Rydberg blockade on a 12-site patch of the honeycomb lattice, at detuning Δ = 3

12 atoms sit on a triangular grid of spacing 1 (dots are empty):
   .   1   .
 .   .   2   3
   4   5   .
 6   .   7   .
   8   9   .
 .   .  10  11
   .  12   .
A radius of 2.3 blockades 35 pairs. No such pair may be doubly excited. In units of half the Rabi frequency, H = −Σ σˣᵢ − Δk on the allowed configurations, where k counts excited atoms and Δ = 3. Bound the lowest energy E₀.

Bounds, including those on Hψ/ψ, ⟨k⟩ and the cliques' levels, are rounded outwards (lower ones down, upper ones up). Widths come from the printed bounds.

Keeping the blockade only inside the cliques {1,2,3}, {4…9}, {10,11,12} enlarges the space, which can only lower the energy. Each clique is then a superatom whose drive grows as √size, with lowest level −(3 + √(9 + 4×6))/2 > −4.373 and −(3 + √(9 + 4×3))/2 > −3.792, so E₀ ≥ −4.373 − 2×3.792 = −11.957.

Off-diagonal elements are ≤ 0, so E₀ ≥ min Hψ/ψ for any ψ > 0 (Barta). The N(k) configurations with k excitations leave at most F(k) atoms free to be excited. Take ψ = 1ᵏ. Then Hψ/ψ (last column) is lowest for an excited set that leaves the most free:
k | N | such a set | its free atoms | F | −k − 3k − F ≥
0 | 1 | {} | {1…12} | 12 | −12
1 | 12 | {1} | {6…12} | 7 | −11
2 | 31 | {1,6} | {10,11,12} | 3 | −11
3 | 16 | {1,6,10} | {} | 0 | −12
So this ψ gives E₀ ≥ −12.00. From above, ψ = 1.8ᵏ weights the rows by N×3.24ᵏ ≈ 1, 38.9, 325, 544. The unrounded weights give ⟨k⟩ ≥ 2.553, so E₀ ≤ −(3 + 2/1.8)⟨k⟩ ≤ −10.49.

Now let ψ be any function of k. Barta gives E₀ ≥ −11.5 if every ratio r(k) = ψ(k+1)/ψ(k) has F(k)r(k) ≤ 11.5 − 3k − k/r(k−1). Rounding each down:
  r(0) = 11.5/12 → 0.958
  r(1) = (11.5 − 3 − 1/0.958)/7 → 1.065
  r(2) = (11.5 − 6 − 2/1.065)/3 → 1.207
and finally 11.5 − 9 − 3/1.207 ≈ 0.014 ≥ 0. This is a tridiagonal eigenproblem with squared off-diagonals (k+1)F(k) = 12, 14, 9. Rayleigh's upper bound replaces F(k) by its mean (k+1)N(k+1)/N(k), giving 12, 2²×31/12 ≈ 10.3, 3²×16/31 ≈ 4.65.

Or each excited atom brings its own factor:
atoms | neighbours | factor | true occupation ≈
1, 12 | 1: {2,3,4,5} | 1.19 | 0.23
3, 11 | 3: {1,2,5,7} | 1.19 | 0.40
2, 10 | 2: {1,3,4,5,7} | 1.19 | 0.20
6 | 6: {4,5,7,8,9} | 1.03 | 0.67
4, 8 | 4: {1,2,5…9} | 1.03 | 0.09
5, 9 | 5: {1,2,3,4,6,7,8,9} | 0.21 | 0.002
7 | 7: {2…6,8,9,10,11} | 1.03 | 0.01
Of the 60 configurations, none is worse than the first of these three:
  none excited, all free: −6×1.19 − 4×1.03 − 2×0.21 ≥ −11.680
  {3,6,11} excited, none free: −9 − 2/1.19 − 1/1.03 ≥ −11.652
  {3,4,11} excited, none free: −9 − 2/1.19 − 1/1.03 ≥ −11.652
So E₀ ≥ −11.680, against −12.00 with one factor.

Barta's and Rayleigh's bounds, each optimized separately, with parameters counted after symmetry and widths relative to the 2.0332 that driving provably gains below −9:
  ψ(k), from the two tridiagonal eigenvalues (3 parameters): [−11.4918, −10.5682], 45%
  a factor per excited atom (7 parameters): [−11.6561, −10.9844], 33%
  × a function of k (9 parameters): [−11.3997, −10.9869], 20%
  × a factor per free atom (14 parameters): [−11.0748, −11.0324], 2.1%
  × pair factors at distance 2 in the blockade graph (24 parameters): [−11.0539, −11.0329], 1.0%
  eigenvector (all 60 configurations): [−11.0333, −11.0332]

Eigenvectors also give E₀ ≥ −10.4118 at Δ = 2.75 and −11.6678 at 3.25. By concavity in Δ, the ground state's ⟨k⟩ lies between 4(11.0332 − 10.4118) = 2.4856 and 4(11.6678 − 11.0332) = 2.5384. So a measurement finds one of the 16 maximum independent sets with probability ≥ ⟨k⟩ − 2 ≥ 0.4856 (numerically 0.59).